7 + 10 unequal charges on the sphere S² with the inverse-cube repulsion 1/r³

17 classical particles lie on the unit sphere in ℝ³: 7 of kind A with charge q = 1 and 10 of kind B with charge q = 4. A pair at chord distance r has the energy qq′ times 1/r³. Enclose the lowest total energy E₀.

Bounds are rounded outwards (lower ones down, upper ones up). Unless stated otherwise, gaps come from the printed bounds.

With t = x·y = 1 − r²/2, two unit charges have f(t) = 1/(2 − 2t)^(3/2). The zonal polynomials of S² are P₁ = t, P₂ = (3t² − 1)/2, P₃ = (5t³ − 3t)/2, P₄ = (35t⁴ − 30t² + 3)/8, … By the addition theorem, Σ_ij z_i z_j P_k(t_ij) ≥ 0 for any weights z.

First take z = q. Then any h = Σ c_k P_k ≤ f with c₁, c₂, … ≥ 0 gives E₀ ≥ [2209c₀ − 167h(1)]/2, as Σq = 47 and Σq² = 167. That is the Delsarte–Yudin problem for M = 2209/167 ≈ 13.228 equal particles. If their low multipoles vanished, a particle's partners would have Σ t^j = M⟨t^j⟩ − 1, with the uniform average ⟨t^j⟩, that is −1, 3.4092, −1, 1.6455, −1, 0.8896, … The best h of degree m touches f at the nodes t of their Gauss or Radau rule, with weights w, and proves 83.5 Σ w f. The table uses the unrounded t and w.
m | t (w) | f(t) | lower bound
1 | −0.082 (12.23) | 0.3142 | 320
2 | −1 (2.98), 0.215 (9.24) | 0.1250, 0.5079 | 423
3 | −0.631 (5.8), 0.414 (6.42) | 0.1698, 0.7881 | 505.0
4 | −1 (1.19), −0.415 (5.73), 0.482 (5.31) | 0.1250, 0.2102, 0.9496 | 534.0
5 | −0.886 (2.08), −0.322 (5.13), 0.498 (5.01) | 0.1365, 0.2326, 0.9937 | 539.4

A single h touches f at the same t for all pairs, whatever their charges. Instead give pairs of the kinds a and b their own h_ab = c_ab + Σ G_k[a, b] P_k ≤ f. If the matrices G_k are positive semidefinite, each multipole term T_k = ½ Σ_ij q_i q_j G_k[a_i, a_j] P_k(t_ij) is nonnegative, and E is a constant plus Σ_pairs qq′(f − h_ab) + Σ T_k. A certificate of degree 4, checked in interval arithmetic, is
h_AA = 0.9039 + 2.108 P₁ + 2.161 P₂ + 1.789 P₃ + 0.957 P₄
h_AB = 0.8611 + 1.615 P₁ + 1.444 P₂ + 0.941 P₃ + 0.375 P₄
h_BB = 0.7537 + 1.238 P₁ + 0.965 P₂ + 0.504 P₃ + 0.147 P₄
The G_k pass an exact positivity test, with determinants 0.0015, 0.00023, 0.016, 5.4×10⁻⁵. The constant is qq′c_ab for each pair, less ½q² Σ_k G_k[a, a] for each particle:
E₀ ≥ 21 × 0.9039 + 280 × 0.8611 + 720 × 0.7537 − 3.5 × 7.015 − 80 × 2.854 = 549.8814.

Semidefinite programs give the best certificates. The middle columns are the dual optimum's nearest shell with at least 0.05 partners, as t (partners), and are uncertified.
degree | A around A | A around B | B around B | lower bound | seconds
1 | 0.03 (6) | −0.035 (7) | −0.103 (9) | 321 | 0.09
2 | 0.369 (3.65) | 0.282 (5.46) | 0.182 (6.77) | 425 | 0.1
4 | 0.71 (2.97) | 0.588 (2.65) | 0.428 (4.19) | 550.1 | 0.2
5 | 0.774 (1.56) | 0.636 (2.46) | 0.438 (3.92) | 566.25 | 0.3
7 | 0.785 (0.35) | 0.647 (2.79) | 0.438 (3.62) | 568.93 | 0.4
12 | 0.765 (0.14) | 0.648 (2.86) | 0.461 (3.17) | 571.12 | 0.7
20 | 0.766 (0.15) | 0.648 (2.85) | 0.461 (3.18) | 571.14 | 1.2

The best of 800 numerical descents (point group C3v) has its nearest pairs in these ranges (up to four in a row).
pairs | t (partners) | energy of all such pairs
A around A | 0.81 (0.86), 0.48 (0.86), 0.19 (0.86), −0.11 (0.86) | 19.044
A around B | 0.69 to 0.64 (2.1), 0.54 (0.3), 0.07 (0.3), −0.06 to −0.1 (1.5) | 212.964
B around B | 0.5 to 0.41 (3.6), −0.06 to −0.07 (1.2), −0.19 (0.6), −0.49 to −0.54 (1.2) | 342.951
So 571.14 ≤ E₀ ≤ 574.96. Relative to the upper bound, the gap is 6.2% with a single h of degree 5, and with matrices 44% at degree 1, 26% at 2, 4.3% at 4, 1.5% at 5, 1.0% at 7, 0.67% at 12 and 0.66% at 20.

From unrounded values, the last gap comes from f − h on AB pairs (33%), T₂ (12%), f − h on AA pairs (11%), T₆ (10%) and other terms, each no larger (34% in all). In the degree-20 certificate, the top eigenvectors of G₁, G₂, …, times the charges, weight a B 2.73, 2.33, 1.9, 1.38, 0.81, 0.13, −0.57, −1.53 times as much as an A, against the charge ratio 4.